N-representability conditions beyond T1 and T2: 7 electrons in 6 orbitals of MnF⁻ at 1.84 Å

MnF⁻, with its nuclei 1.84 Å apart along z. We keep 7 electrons in 6 localized ROHF/def2-TZVP orbitals of the doublet, and freeze the other 28. Filled in the mean field: 1 = dyz(Mn), 2 = dxz(Mn), 3 = s(Mn). Half filled: 4 = dx²−y²(Mn). Empty: 5 = dxy(Mn), 6 = dz²(Mn).

H = Σ h_pq E_pq + ½ Σ (pq|rs)(E_pq E_rs − δ_qr E_ps), where E_pq = a_p†a_q + b_p†b_q, and a and b annihilate up and down electrons. Our bounds are for this finite model, defined by these rounded integrals, with h_pq = h_qp, (pq|rs) = (qp|rs) = (rs|pq) and all others zero. All energies are in millihartree.
h11 = −4047, h22 = −4047, h33 = −1853, h44 = −4086, h55 = −4043, h66 = −3922, h36 = 234
(11|11) = 843, (11|22) = 778, (11|33) = 313, (11|44) = 786, (11|55) = 777, (11|66) = 783, (22|22) = 843, (22|33) = 313, (22|44) = 786, (22|55) = 777, (22|66) = 783, (33|33) = 248, (33|44) = 314, (33|55) = 314, (33|66) = 309, (44|44) = 862, (44|55) = 814, (44|66) = 761, (55|55) = 840, (55|66) = 751, (66|66) = 815
(12|12) = 32, (13|13) = 6, (14|14) = 33, (15|15) = 32, (16|16) = 23, (23|23) = 6, (24|24) = 33, (25|25) = 32, (26|26) = 23, (34|34) = 6, (35|35) = 6, (36|36) = 9, (45|45) = 18, (46|46) = 36, (56|56) = 35
(11|34) = −3, (11|36) = −46, (11|46) = 16, (22|34) = 3, (22|36) = −46, (22|46) = −16, (33|36) = −6, (44|36) = −46, (55|36) = −45, (66|36) = −48
(12|35) = 3, (12|56) = −16, (13|14) = −1, (13|16) = −1, (13|25) = 1, (14|16) = −9, (14|25) = −15, (15|23) = 1, (15|24) = 15, (15|26) = 9, (16|25) = 9, (23|24) = 1, (23|26) = −1, (24|26) = 9, (34|46) = −4, (35|56) = −5

We want a narrow window on the energy E of the lowest doublet. What should we reach for if even the three-index conditions T1 and T2 aren't enough? The variational 2-RDM (two-electron reduced density matrix) lower bound, or bootstrap, is a semidefinite program. Its unknowns are the one- and two-body moments (expectation values), and it minimizes ⟨H⟩ under conditions that the true state meets. The moments that it finds, the minimizer, need not be those of any state. They can be taken real, and averaged over spin rotations and the changes of orbitals' signs that leave H unchanged. For an open shell, averaging over rotations makes the program smaller but the bound weaker. We start with the sum rules ⟨N⟩ = 7, ⟨E_pq N⟩ = 7⟨E_pq⟩ and ⟨S²⟩ = ¾, and with ⟨O†O⟩ ≥ 0 for every O that removes two electrons (the P condition), adds two (Q) or moves one (G). Once we have added the three-index conditions, we set a target for the gap. At each step we try several further conditions, and keep the cheapest that meets the target, or else the cheapest that gains at least three quarters as much as the best.

For orbital 1, say, n1 = E11, m1 = 2 − n1, q1 = n1 − 1, S1 is its spin, and z1, s1 and d1 project on zero, single and double occupation. A configuration lists the number of electrons in each orbital. The upper bound comes from a trial state, here an equal mixture of the two degenerate lowest doublet eigenvectors, at −12853.737. Its main configurations, with their weights rounded down, are 212110 22.7%, 122110 22.7%, 212200 18.7%, 122200 18.7%, 212020 6.5%, 122020 6.5%. Numbers are computed in floating point unless they are called proved. Proved bounds are rounded outwards. Unproved energies and gains can be off by 1 in their last digit, as we round them so that they add up. Working uses the printed numbers, an expectation value given without working uses the unrounded moments, and a 0 may be a small number rounded.

P, Q and G give −12892.041, which leaves a gap of 38.304. We show a few of the moments, rounded, in units of 10⁻³. We mostly pick ones that differ a lot from the trial state's, or that a test below depends on.
moment | meaning | trial state | minimizer
d6 | dz²(Mn) doubly occupied | 36 | 129
s4 | dx²−y²(Mn) singly occupied | 473 | 885
n5n6 | electrons in dxy(Mn) times electrons in dz²(Mn) | 67 | 482
S1·S4 | spin correlation of dyz(Mn) and dx²−y²(Mn) | 28 | −139
S4·S5 | spin correlation of dx²−y²(Mn) and dxy(Mn) | −343 | 202
S5·S6 | spin correlation of dxy(Mn) and dz²(Mn) | 0 | −72
E41E52 | electrons from dyz(Mn) to dx²−y²(Mn) and from dxz(Mn) to dxy(Mn) | −2 | 573
Against the trial state, the minimizer changes the terms of H that move no electrons by +26.10. Among the others, it saves most on moving two electrons from dyz(Mn) and dxz(Mn) to dx²−y²(Mn) and dxy(Mn) (−34.49).

Erdahl's T1 condition is ⟨O†O + OO†⟩ ≥ 0 for any sum O of products of three annihilators. The three-body terms cancel. T2 is like T1, but for products of a creator followed by two annihilators. The negative eigenvalues of the whole T1 matrix, over spin orbitals, add up to −2339 in those units, with most weight on products of the orbitals 126 (24%), 445 (8%), 455 (6%) and 116 (6%). Those of T2 add up to −7991, led by 5†16 (5%), 5†26 (5%), 6†16 (4%) and 6†26 (4%).

To find the numbered tests, we scan thousands of simple inequalities at the minimizer, and pick a few that it breaks, favouring short ones with a large estimated gain. For contrast, we sometimes add one that it meets.

(1) W = 2 S5·S6 + S4·S6 vanishes unless dz²(Mn) has an unpaired electron. If only orbital 5 has one too, W ≥ −3/2, and if only 4 has, W ≥ −¾. If both have, W is ¾ in the quartet and −¾ ± ½√3 in the doublets. So, rounding down, W ≥ −(13/8) s6.
⟨(13/8) s6 + 2 S5·S6 + S4·S6⟩ = (13/8)(40) + 2(−72) + (−73) = −152, which is impossible. The trial state gives 2.4.

(2) An odd number of electrons in s(Mn) and dz²(Mn) leaves a net spin. With Y = m3 − 2 q4 − 2 n5 + n6 + 1 and T = S3 − S6, Y + 2Tz is odd, so its square is at least 1, and averaging over rotations gives 3Y² + 4T² ≥ 3.
⟨Y²⟩ = ⟨5 + 3 m3 − 4 q4 + 3 n6 + 2 z3 − 4 s4 + 8 d5 + 2 d6 − 4 m3q4 − 4 m3n5 + 2 m3n6 + 8 q4n5 − 4 q4n6 − 4 n5n6⟩ = 5000 + 3(2) − 4(69) + 3(298) + 2(0) − 4(885) + 8(56) + 2(129) − 4(0) − 4(2) + 2(3) + 8(−72) − 4(−27) − 4(482) = 392
⟨T²⟩ = ⟨¾ s3 + ¾ s6 − 2 S3·S6⟩ = ¾(1) + ¾(40) − 2(0) ≈ 31
⟨3Y² + 4T² − 3⟩ = 3(392) + 4(31) − 3000 = −1700, which is impossible. The trial state gives 84.

T2′ extends T2 by letting each of its two squares add its own single annihilators, on any of the same orbitals, to O.
Adding all of T1, which costs 2695, leaves 14.370. Adding all of T2′ as well, which costs 30201, leaves 5.372.

Step 1. Together they give −12859.109, which leaves a gap of 5.372. We set a target of 0.2. The unit is now 10⁻⁴.
moment | meaning | trial state | minimizer
n5 | electrons in dxy(Mn) | 7529 | 4046
S3·S4 | spin correlation of s(Mn) and dx²−y²(Mn) | 0 | −6
S3·S5 | spin correlation of s(Mn) and dxy(Mn) | 0 | −5
S4·S5 | spin correlation of dx²−y²(Mn) and dxy(Mn) | −3432 | −519
E41E52 | electrons from dyz(Mn) to dx²−y²(Mn) and from dxz(Mn) to dxy(Mn) | −18 | 2261
Against the trial state, the minimizer changes the terms of H that move no electrons by +13.81. Among the others, it saves most on moving two electrons from dyz(Mn) and dxz(Mn) to dx²−y²(Mn) and dxy(Mn) (−13.67), then an electron from dx²−y²(Mn) to dz²(Mn) (−5.97), then a pair from dyz(Mn) to dxy(Mn) (−5.82).

(3) X = m3 + q4 takes integer values, so X² ≥ X.
⟨X⟩ = ⟨m3 + q4⟩ = 13 + 3617 = 3630
⟨X²⟩ = ⟨1 + m3 + 2 z3 − s4 + 2 m3q4⟩ = 10000 + 13 + 2(1) − 5982 + 2(2) = 4037
⟨½X(X − 1)⟩ = ½(4037) − ½(3630) = 203.5, so it holds. The trial state gives 1407.

(4) While s(Mn) holds one electron, the other orbitals have spin 0 or 1, to make ½ in all. Then S3·S = ½(S² + S3² − (S − S3)²) is ¾ or −¼. So S3·S ≥ −¼ s3.
⟨S3·S⟩ = ⟨¾ s3 + S1·S3 + S2·S3 + S3·S4 + S3·S5 + S3·S6⟩ = ¾(10) + (−4) + (−4) + (−6) + (−5) + (−5) = −16.5
⟨¼ s3 + S3·S⟩ = ¼(10) + (−16.5) = −14, which is impossible. The trial state gives 0.8.

We can ask that a few orbitals have a positive reduced density matrix, with only the electron numbers and spins that the other orbitals can complete. Its higher moments are new unknowns, shared with any other condition on those orbitals. Three-positivity is ⟨O†O⟩ ≥ 0 for every O with terms of degree one and three, with the three-body moments as new unknowns.
A condition's cost is its number of Lagrange multipliers: one for an equation or inequality, and r(r + 1)/2 for each spin block with r rows, which makes 2034 for P, Q and G. Its least eigenvalue is that of its matrix at the current minimizer, in the moments' units, with a row for each distinct product of operators. Its gain is the rise in the bound when we add it and solve again. A density matrix has a row for each allowed state. Higher moments are chosen to make the least eigenvalue as large as possible, even where kept conditions share them.
To search for good orbitals for a type and size of condition, we find its least eigenvalue on up to 20 sets, and try those where it is lowest. Other candidates may just take the orbitals of a numbered test.
condition | cost | least eigenvalue | gain
(4) alone | 1 | – | 0.032
density matrix of {2,4,6} | 104 | −3.2 | 0.012
density matrix of {1,2,4,5} | 846 | −5.8 | 1.674
density matrix of {1,4,5,6} | 846 | −2.3 | 0.082
density matrix of {2,4,5,6} | 846 | −2.3 | 0.082
density matrices of all triples | 2080 | −3.5 | 0.027
three-positivity on {1,2,4,5} | 5732 | −37 | 0.135
three-positivity on {1,2,3,4,5} | 21330 | −37 | 0.172
three-positivity on {1,2,4,5,6} | 21330 | −83 | 3.380
We keep three-positivity on {1,2,4,5,6}, and the gap falls to 1.992.

Step 2.
moment | meaning | trial state | minimizer
n5 | electrons in dxy(Mn) | 7529 | 5699
S3·S4 | spin correlation of s(Mn) and dx²−y²(Mn) | 0 | −17
S3·S5 | spin correlation of s(Mn) and dxy(Mn) | 0 | −16
S4·S5 | spin correlation of dx²−y²(Mn) and dxy(Mn) | −3432 | −1452
E41E52 | electrons from dyz(Mn) to dx²−y²(Mn) and from dxz(Mn) to dxy(Mn) | −18 | 1449

(5) The spin of s(Mn) can't pair fully with dyz(Mn), dx²−y²(Mn), dxy(Mn) and dz²(Mn) at once. They have spin j ≤ 2, and its product with a spin ½ is at least −(j + 1)/2. So S3·(S1 + S4 + S5 + S6) ≥ −(3/2) s3.
⟨(3/2) s3 + S1·S3 + S3·S4 + S3·S5 + S3·S6⟩ = (3/2)(32) + (−13) + (−17) + (−16) + (−18) = −16, which is impossible. The trial state gives 6. Mixing in 16/22 ≈ 73% of the trial state would repair it, so alone it can close at most that much of the gap.

The Brillouin conditions are ⟨[H, E_pq]⟩ = 0, which holds in any eigenstate.
condition | cost | least eigenvalue | gain
(5) alone | 1 | – | 0.024
Brillouin conditions | 15 | – | 0.012
density matrix of {3,4,6} | 104 | −0.14 | 0.017
density matrix of {1,2,4,5} | 846 | −1.9 | 1.183
density matrix of {1,3,4,6} | 846 | −0.12 | 0.054
density matrix of {3,4,5,6} | 846 | −0.12 | 0.053
three-positivity on {3,4,5,6} | 5732 | −3.7 | 0.043
three-positivity on {1,3,4,5,6} | 21330 | −5.0 | 0.064
three-positivity on {2,3,4,5,6} | 21330 | −5.0 | 0.064
We keep the density matrix of {1,2,4,5}, and the gap falls to 0.809.

In one more step we solve with 9 conditions, but the one that we would keep narrows the gap by only 5%. We stop without it.

These two additions cost 22176, and fall short of the target. Leaving out each addition in turn would lose 2.889 and 1.183. With our additions but without T2′, the gap would be 1.378. For the member of the multiplet with Sz = S, which S₊ annihilates, instead of the average over rotations, P, Q, G, T1 and T2′ alone would leave 2.547.

For the conditions that we kept, the Lagrange multipliers write H as a constant plus terms with nonnegative expectation values (a sum-of-squares certificate, too long to print). Rounding them and the trial state, checking in exact arithmetic and rounding the result outwards proves −12854.547 ≤ E ≤ −12853.737.
Evaluating the certificate in the trial state shows where the remaining gap is, rounded so as to add up: 0.007 in Q, 0.075 in all of T2′, 0.622 in three-positivity on {1,2,4,5,6} and 0.105 in the density matrix of {1,2,4,5}. The other conditions have under 0.001 each.